Solvable potentials from below for a Morse-like well

(a) A particle on the line has H = −d²/dx² + V with V = (1/4)e^(−4x) − 16e^(−x) (ħ²/2m = 1). E₀ < E₁ < … are its levels. Bound the first levels from below, each by its own solvable potential, and enclose the spacing E₁ − E₀.
(b) As in (a), with V = 2e^(−4x) − 16e^(−x).

Bounds are rounded outwards (lower ones down, upper ones up). Percentages and bounds on E₁ − E₀ come from the rounded numbers as printed.

(a) Put y = e^(−x) > 0, so that y′ = −y and V = y⁴/4 − 16y.

By the min–max principle, V ≥ V₀ + C everywhere puts each level at least C above the matching level of V₀. The best V₀ can differ for each n.

Level n = 0. The Morse potential V₀ = 81y²/16 − 99y/4 has levels eₙ = −(5 − n)² for n < 5, and a continuum from 0. Since
  V − V₀ + 1/16 = y⁴/4 − 81y²/16 + 35y/4 + 1/16 = (y − 13/5)²(y²/4 + 13y/10 + 3/400) + y/1000 + 59/5000 ≥ 0
min–max gives E₀ ≥ −25 − 1/16 = −401/16.

Level n = 1. The Morse potential V₀ = 4y² − 22y has levels eₙ = −(5 − n)² for n < 5, and a continuum from 0. Since
  V − V₀ + 1/2 = y⁴/4 − 4y² + 6y + 1/2 = (y − 7/3)²(y²/4 + 7y/6 + 1/12) + y/27 + 5/108 ≥ 0
min–max gives E₁ ≥ −16 − 1/2 = −33/2.

Level n = 2. With the same comparison to V₀ = 4y² − 22y, min–max gives E₂ ≥ −9 − 1/2 = −19/2.

Upper bounds. The eigenvalues of H on any two-dimensional subspace, its Ritz values, lie above E₀ and E₁ in turn. Take φ = y⁵ e^(−3y) and the orthogonal χ = (y − 5/3)φ. Matrix elements are taken as (g, Hh) = ∫(g′h′ + Vgh). Averaging over the normalized φ², ⟨yⁿ⁺¹⟩/⟨yⁿ⟩ = (n + 10)/6, so ⟨y⟩ = 5/3, ⟨y²⟩ = 55/18, ⟨y³⟩ = 55/9, ⟨y⁴⟩ = 715/54, ⟨y⁵⟩ = 5005/162 and ⟨y⁶⟩ = 25025/324. Then
  (φ, Hφ) = ⟨y⁴/4 + 9y² − 46y + 25⟩ = 715/216 + 55/2 − 230/3 + 25 = −4505/216
  (φ, Hχ) = ⟨y⁵/4 − 5y⁴/12 + 9y³ − 64y² + 320y/3 − 125/3⟩ = 5005/648 − 3575/648 + 55 − 1760/9 + 1600/9 − 125/3 = −725/324
  (χ, Hχ) = ⟨y⁶/4 − 5y⁵/6 + 349y⁴/36 − 82y³ + 673y²/3 − 2050y/9 + 625/9⟩ = 25025/1296 − 25025/972 + 249535/1944 − 4510/9 + 37015/54 − 10250/27 + 625/9 = −5065/1296
  ‖χ‖² = ⟨y² − 10y/3 + 25/9⟩ = 55/18 − 50/9 + 25/9 = 5/18
The Ritz values solve (E + 4505/216)(E + 1013/72) = 105125/5832, so E₀ ≤ −943/54 − √((733/216)² + 105125/5832) < −22.8 and E₁ ≤ −943/54 + √((733/216)² + 105125/5832) < −12.0.

So −25.1 ≤ E₀ ≤ −22.8 and −16.5 ≤ E₁ ≤ −12.0, which gives 6.3 ≤ E₁ − E₀ ≤ 13.1. Numerically (not certified) the levels are −23.04, −12.20 and −5.24, so the lower bounds −25.1, −16.5 and −9.5 miss by 19%, 40% and 39% of the first spacing.

(b) Put y = e^(−x) > 0, so that y′ = −y and V = 2y⁴ − 16y.

Level n = 0. The Morse potential V₀ = 9y² − 23y has levels eₙ = −(10/3 − n)² for n < 10/3, and a continuum from 0. Since
  V − V₀ + 1/2 = 2y⁴ − 9y² + 7y + 1/2 = (y − 5/4)²(2y² + 5y + 23/72) + (1/18)(y − 1/8)² ≥ 0
min–max gives E₀ ≥ −100/9 − 1/2 = −209/18.

Level n = 1. With the same comparison to V₀ = 9y² − 23y, min–max gives E₁ ≥ −49/9 − 1/2 = −107/18.

Level n = 2. The Morse potential V₀ = 256y²/25 − 624y/25 has levels eₙ = −(17/5 − n)² for n < 17/5, and a continuum from 0. Since
  V − V₀ = 2y⁴ − 256y²/25 + 224y/25 = y(y − 4/3)²(2y + 328/75) + (24/25)y(y − 10/9)² ≥ 0
min–max gives E₂ ≥ −49/25.

Upper bounds. Take φ = y^(5/2) e^(−4y) and the orthogonal χ = (y − 5/8)φ. Averaging over the normalized φ², ⟨yⁿ⁺¹⟩/⟨yⁿ⟩ = (n + 5)/8, so ⟨y⟩ = 5/8, ⟨y²⟩ = 15/32, ⟨y³⟩ = 105/256, ⟨y⁴⟩ = 105/256, ⟨y⁵⟩ = 945/2048 and ⟨y⁶⟩ = 4725/8192. Then
  (φ, Hφ) = ⟨2y⁴ + 16y² − 36y + 25/4⟩ = 105/128 + 15/2 − 45/2 + 25/4 = −1015/128
  (φ, Hχ) = ⟨2y⁵ − 5y⁴/4 + 16y³ − 50y² + 125y/4 − 125/32⟩ = 945/1024 − 525/1024 + 105/16 − 375/16 + 625/32 − 125/32 = −215/256
  (χ, Hχ) = ⟨2y⁶ − 5y⁵/2 + 537y⁴/32 − 64y³ + 137y²/2 − 25y + 625/256⟩ = 4725/4096 − 4725/4096 + 56385/8192 − 105/4 + 2055/64 − 125/8 + 625/256 = −3615/8192
  ‖χ‖² = ⟨y² − 5y/4 + 25/64⟩ = 15/32 − 25/32 + 25/64 = 5/64
The Ritz values solve (E + 1015/128)(E + 723/128) = 9245/1024, so E₀ ≤ −869/128 − √((73/64)² + 9245/1024) < −10.0 and E₁ ≤ −869/128 + √((73/64)² + 9245/1024) < −3.5.

So −11.7 ≤ E₀ ≤ −10.0 and −6.0 ≤ E₁ ≤ −3.5, which gives 4.0 ≤ E₁ − E₀ ≤ 8.2. Numerically (not certified) the levels are −10.20, −3.72 and −0.64, so the lower bounds −11.7, −6.0 and −2.0 miss by 23%, 35% and 21% of the first spacing.